Frustrating spins 1/2 and 2 on a strip of 4 edge-sharing triangles

Sites 1, 6 have spin s = 1/2; sites 2, 3, 4, 5 have spin s = 2. H = Σ J Sᵢ·Sⱼ over 9 bonds:
J = 4 on 1–2, 1–3, 4–6
J = 1 on 2–4, 3–4, 4–5
J = x on 2–3, 3–5, 5–6
As x rises from 0, bound the first point x* at which the ground state's total spin changes.

Bounds are rounded outwards (lower ones down, upper ones up), and the intercepts and slopes of the states' lines are rounded up. Percentages come from the printed bounds.

Write H = A + xB. For x ≤ 0, Lieb–Mattis applies to the sublattices {1,4} and {2,3,5,6}, of spins 1/2 + 2 = 5/2 and 3×2 + 1/2 = 13/2, so S = 4. Let E be the lowest energy with S = 4, and F that of the other 9 sectors. Certified diagonalization (<0.1 s) gives, at x = 0:
S | multiplets | energy ≥ | slope ⟨B⟩ ≤
0 | 17 | −21.411 | −1.638
1 | 45 | −23.143 | 0.279
2 | 61 | −25.019 | 2.612
3 | 65 | −26.955 | 5.450
4 | 57 | −28.927 | 8.815
5 | 41 | −22.990 | 8.680
6 | 25 | −15.732 | 8.500
7 | 13 | −6.953 | 8.239
The 2 sectors left out have energy ≥ 5.620.

Split B into solvable pieces, with S(…) summing spins:
  S₃·S(2,5) ≥ −2×(4 + 1) = −10
  S₅·S₆ ≥ −(1/2)×(2 + 1) = −1.5
So B ≥ −10 − 1.5 = −11.5. By Weyl, F ≥ −26.955 − 11.5x while E's state at x = 0 gives E ≤ −28.926 + 8.815x, so x* ≥ 1.971/20.315 ≥ 0.0970.

E and F are concave, so they lie above their chords and below their states' lines ⟨A⟩ + x⟨B⟩. The spin holds while one of E's lines is under F's chords, and has changed once one of F's lines is under E's chords. A coarse scan first finds the spin changed at x = 0.5, so start there.
x = 0.5: E ≥ −24.533 with line −28.908 + 8.752x, and F ≥ −24.731 (S = 3) with line −26.48 + 3.5x.
  −28.908 + 8.752x minus F's chord is −1.953 at 0 and 0.199 at 0.5, so x* ≥ 0.5×1.953/2.152 ≥ 0.4537.
  −26.48 + 3.5x minus E's chord is 2.447 at 0 and −0.197 at 0.5, so x* ≤ 0.5×2.447/2.644 ≤ 0.4628.
x = 0.46: E ≥ −24.8832 with line −28.9121 + 8.7588x, and F ≥ −24.8726 (S = 3) with line −26.5381 + 3.621x.
  [0, 0.46] is safe: at worst, at 0.46, −24.883 < −24.873.
  −28.9121 + 8.7588x minus F's chord is −0.010452 at 0.46 and 0.1983 at 0.5, so x* ≥ 0.46 + 0.04×0.010452/0.208752 ≥ 0.4620.
  −26.5381 + 3.621x minus E's chord is 0.01076 at 0.46 and −0.1946 at 0.5, so x* ≤ 0.46 + 0.04×0.01076/0.20536 ≤ 0.4621.

So 0.4620 ≤ x* ≤ 0.4621. The width is 0.022% of the lower end, and Weyl's bound reached 21% of that end. To first order in x, S = 3 would cross at (−26.955 + 28.927)/(8.815 − 5.45) ≈ 0.586. Classical spins start to cant near 0.470. Further diagonalization finds a ground state with S = 3 at x = 0.464 and 0.5; S = 1 at x = 1 and 1.5; S = 0 at x = 2 and 3; S = 1 at x = 5 and 10.